The second G° level of four bosons on a centre of charge 4, by projecting the repulsion

Four identical spinless bosons of unit mass and charge −1 move around a fixed charge Z = 4. In the continuum and in atomic units, H = Σᵢ(pᵢ²/2 − 4/rᵢ) + Σᵢ<ⱼ 1/rᵢⱼ. The sector G° has L = 4 and odd parity, with multiplets at E₁ ≤ E₂ ≤ …. Enclose E₂.

Bounds and ranges are rounded outwards (lower ends down, upper ends up), with levels without repulsion and the blocks' levels rounded down. The shares kept and each step's gap come from the printed numbers.

Without repulsion the orbitals lie at −8/n², and G° begins with 1s²2p5g at −18.32; 1s²2p6g at −18.223; 1s²2p7g at −18.164. So E₂ ≥ −18.223. As Z → ∞ the second level becomes 1s²2p6g. The hydrogenic Slater integrals of 1s²2p6g, in units of Z, are F⁰ = 5/8 for 1s²; F⁰ = 59/243, G¹ = 112/2187 for 1s2p; F⁰ = 0.02778, G⁴ = 1.071×10⁻⁷ for 1s6g; F⁰ = 0.02777, F² = 0.001510, G³ = 1.174×10⁻⁴, G⁵ = 8.265×10⁻⁵ for 2p6g.

For a projector P on pair functions, Cauchy–Schwarz gives 1/r₁₂ ≥ P(P r₁₂ P)⁻¹P (Bazley). With a single function this replaces ⟨1/r₁₂⟩ by 1/⟨r₁₂⟩. At Z = 4 the six pairs of 1s²2p6g G° are:
pair | number | ⟨1/r₁₂⟩ | ⟨r₁₂⟩ | share kept
1s² S | 1 | F⁰ = 2.500 | 0.5469 | 73%
1s2p P° | 2 | F⁰ + G¹/3 = 1.039 | 1.277 | 75%
1s6g G | 2 | F⁰ + G⁴/9 = 0.1111 | 11.01 | 82%
2p6g G° | 1 | F⁰ − F²/5 − G³/21 + G⁵/33 = 0.1099 | 11.08 | 82%
Summed over pairs, that keeps 3.67 of a repulsion of 4.91.

Let P cover all pairs from 1s, 2p, 5g–6g, so that a boson outside this set feels no repulsion. Lower all omitted orbitals of each l to the first of them, written for instance ≥3d (Fox). This comparison Hamiltonian splits into blocks. The inner block, with all four in the set, has 43 states, starting at −14.586 and −14.416. The others have infinitely degenerate levels. Here are the lowest few, one for each symmetry of the core, which is named by its largest component:
1s² S + ≥3d, ≥4f: −14.165 − 8/9 − 8/16 ≥ −15.554
1s²6g G + ≥3p: −14.242 − 8/9 ≥ −15.131
1s²2p P° + ≥7g: −14.600 − 8/49 ≥ −14.764
The first undercuts −14.416, so E₂ ≥ −15.554.

Next we add hydrogenic shells or compact orbitals r^(l+j) exp(−8r), j = 0, 1, …, whose one-boson levels are also replaced by lower bounds. Compact (1,1) means one s and one p in all. At each step E₂ lies above the lesser of the two block columns, and below full CI in the same orbitals, all verified in interval arithmetic. Gaps are relative to 4.074, the best CI energy's rise above −18.223, and times leave out the integrals and the other moves.
step | added | states | inner block's second level | lowest other block | CI | gap | seconds | other moves tried, and their gaps
1 | 1s, 2p, 5g–6g | 43 | −14.416 | S + ≥3d, ≥4f at −15.554 | −13.177 | 58% | 0.2 | –
2 | 3p–4p, 3d–4d, 4f | 1321 | −14.508 | P° + ≥7g at −14.849 | −13.751 | 27% | 0.7 | compact (1,1): 48%
3 | compact (1,1) | 1976 | −14.201 | P° + ≥7g at −14.542 | −13.814 | 18% | 0.9 | 5d, 7g–8g: 20%
4 | 5d, 7g–8g | 7528 | −14.371 | P° + ≥9g at −14.476 | −14.038 | 11% | 2.8 | compact (2,2,1): 13%
5 | compact (2,2,1) | 13037 | −14.246 | P° + ≥9g at −14.350 | −14.103 | 6.1% | 4.2 | 9g–10g: 9.4%
6 | compact (3,3,2,1) | 28752 | −14.201 | P° + ≥9g at −14.306 | −14.125 | 4.4% | 18 | 9g–10g: 4.7%
7 | 9g | 38270 | −14.214 | P° + ≥10g at −14.287 | −14.141 | 3.6% | 18 | –
8 | compact (5,4,3,2) | 73402 | −14.195 | P° + ≥10g at −14.268 | −14.149 | 2.9% | 24 | –
Step 2 moves the limiting block's ≥3d to ≥5d and ≥4f to ≥5f, worth 8(1/9 − 1/25 + 1/16 − 1/25) = 0.749, and the bound, now set by P° + ≥7g, gains 0.705. Step 4 moves the limiting block's ≥7g to ≥9g, worth 8(1/49 − 1/81) = 0.0645, and the bound, now set by P° + ≥9g, gains 0.066. The block P° + ≥10g still limits the last step. Further shells weren't added, within the limits set on the ladder. Thus −14.268 ≤ E₂ ≤ −14.149, from step 8.

These diagnostics are uncertified, and use unrounded values. The last CI state's repulsion of 3.31 comes mainly from the pair symmetries below. The fourth column is the share that the projection misses in each step's own CI state. The last is how far the second inner level, whichever state that then is, falls if this symmetry's repulsion is dropped.
symmetry | pairs | repulsion | missed at steps 1–8 | fall
S | 1.00 | 2.20 | 27%, 26%, 6.3%, 6.3%, 2.8%, 1.9%, 1.9%, 1.5% | 2.31
P° | 2.00 | 0.963 | 25%, 2.8%, 2.1%, 2.1%, 1.4%, 0.89%, 0.89%, 0.60% | 1.50
G | 2.00 | 0.102 | 12%, 12%, 12%, 1.2%, 1.2%, 1.2%, 0.56%, 0.56% | 0.121
G° | 1.00 | 0.0506 | 12%, 12%, 12%, 2.1%, 2.1%, 2.1%, 1.1%, 1.1% | 0.0483
In all 0.040 is missed, 83% of it in S pairs, against a last gap of 0.119 that includes a drop of 0.073 to the block P° + ≥10g. Traces aside, the CI state (in brackets, the inner block's) has 1.998 (1.998) s, 1.002 (1.002) p and 1.000 (1.000) g bosons, and in unscreened orbitals it includes 17% (22%) 1s²2p9g, 16% (18%) 1s²3p9g, 14% (14%) 1s²2p6g and 13% (11%) 1s²3p6g.

A core with L = 0 and even parity can't couple with a free boson to G°. The G° continuum starts at the lowest P° level of three bosons, which a separate calculation puts in [−14.15, −14.14]. The bounds don't show that E₂ lies below the edge, but only that it's bound by at most 0.13. Step 8's other eigenvalues put E₁ in [−14.268, −14.163]. With the inner block's next level in place of its second, the best step gives only E₃ ≥ −14.268, which proves no gap above E₂.

Beyond first order, Δ = E₂ + (41/36)Z² − 1.22776Z lies in [−0.957, −0.837]. Projection and CI at other charges give:
Z = 6 (1s, 2p–3p, 3d–4d, 5g–11g + 14 compact): E₂ in [−34.591, −34.473], Δ in [−0.958, −0.839]
Z = 10 (1s, 2p–3p, 3d, 5g–9g + 14 compact): E₂ in [−102.687, −102.432], Δ in [−1.076, −0.820]